A sum of squares for two coupled anharmonic coordinates

(a) A particle in two dimensions has H = −∇² + V with V = 4x⁴ + 9x²y² + y⁴/2 + x² − y²/2 (ħ²/2m = 1). E₀ is its lowest energy. Enclose E₀ between a sum of squares and a Gaussian.
(b) As in (a), with V = 4x⁴ + 9x²y² + y⁴ + x² − y²/2.
(c) As in (a), with V = 4x⁴ + 9x²y² + 9y⁴ + x² − y²/2.

Bounds are rounded outwards (lower ones down, upper ones up). Gaps and percentages come from the rounded numbers as printed.

(a) For any real vector field W, H = ΣAᵢ†Aᵢ + U with Aᵢ = ∂ᵢ + Wᵢ and U = V + div W − |W|². So E₀ ≥ min U.

W = (x, y) has div W = 2 and |W|² = x² + y², so
  U = 4x⁴ + 9x²y² + y⁴/2 − 3y²/2 + 2
    = 4(x² + y²/4 − 3/8)² + (1/4)(y² − 3/2)² + 7x²y² + 3x² + 7/8
and E₀ ≥ 7/8 > 0.87.

W = (2x, 3y/4) has div W = 11/4 and |W|² = 4x² + 9y²/16, so
  U = 4x⁴ + 9x²y² + y⁴/2 − 3x² − 17y²/16 + 11/4
    = 4(x² + y²/4 − 3/8)² + (1/4)(y² − 5/8)² + 7x²y² + 535/256
and E₀ ≥ 535/256 > 2.08.

Upper bound. Let ψ² be Gaussian with variances (α, β) and mean 0, so that its kinetic energy is 1/(4α) + 1/(4β). Here ⟨V⟩ = 12α² + 9αβ + 3β²/2 + α − β/2. With α = 1/6 and β = 1/3, E₀ ≤ (3/2 + 3/4) + (1/3 + 1/2 + 1/6 + 1/6 − 1/6) = 13/4 = 3.25.

So 2.08 ≤ E₀ ≤ 3.25, a gap of 35% of the zero-point energy (3.31). Numerically (uncertified) E₀ ≈ 3.181. On the same scale the lower bounds 0.87 and 2.08 miss it by 70% and 33%, and the upper by 2.1%.

(b) W = (x, y) has div W = 2 and |W|² = x² + y², so
  U = 4x⁴ + 9x²y² + y⁴ − 3y²/2 + 2
    = 4(x² + y²/2 − 3/8)² + 5x²y² + 3x² + 23/16
and E₀ ≥ 23/16 > 1.43.

W = (2x, y) has div W = 3 and |W|² = 4x² + y², so
  U = 4x⁴ + 9x²y² + y⁴ − 3x² − 3y²/2 + 3
    = 4(x² + y²/2 − 3/8)² + 5x²y² + 39/16
and E₀ ≥ 39/16 > 2.43.

Upper bound. Here ⟨V⟩ = 12α² + 9αβ + 3β² + α − β/2. With α = 1/6 and β = 1/3, E₀ ≤ (3/2 + 3/4) + (1/3 + 1/2 + 1/3 + 1/6 − 1/6) = 41/12 < 3.42.

So 2.43 ≤ E₀ ≤ 3.42, a gap of 29% of the zero-point energy (3.40). Numerically (uncertified) E₀ ≈ 3.339. On the same scale the lower bounds 1.43 and 2.43 miss it by 56% and 27%, and the upper by 2.4%.

(c) W = (2x, 2y) has div W = 4 and |W|² = 4x² + 4y², so
  U = 4x⁴ + 9x²y² + 9y⁴ − 3x² − 9y²/2 + 4
    = 4(x² + 9y²/8 − 3/8)² + (63/16)(y² − 1/7)² + 47/14
and E₀ ≥ 47/14 > 3.35.

Upper bound. Here ⟨V⟩ = 12α² + 9αβ + 27β² + α − β/2. With α = 1/6 and β = 1/6, E₀ ≤ (3/2 + 3/2) + (1/3 + 1/4 + 3/4 + 1/6 − 1/12) = 53/12 < 4.42.

So 3.35 ≤ E₀ ≤ 4.42, a gap of 25% of the zero-point energy (4.33). Numerically (uncertified) E₀ ≈ 4.323. On the same scale the lower bound misses it by 22%, and the upper by 2.2%.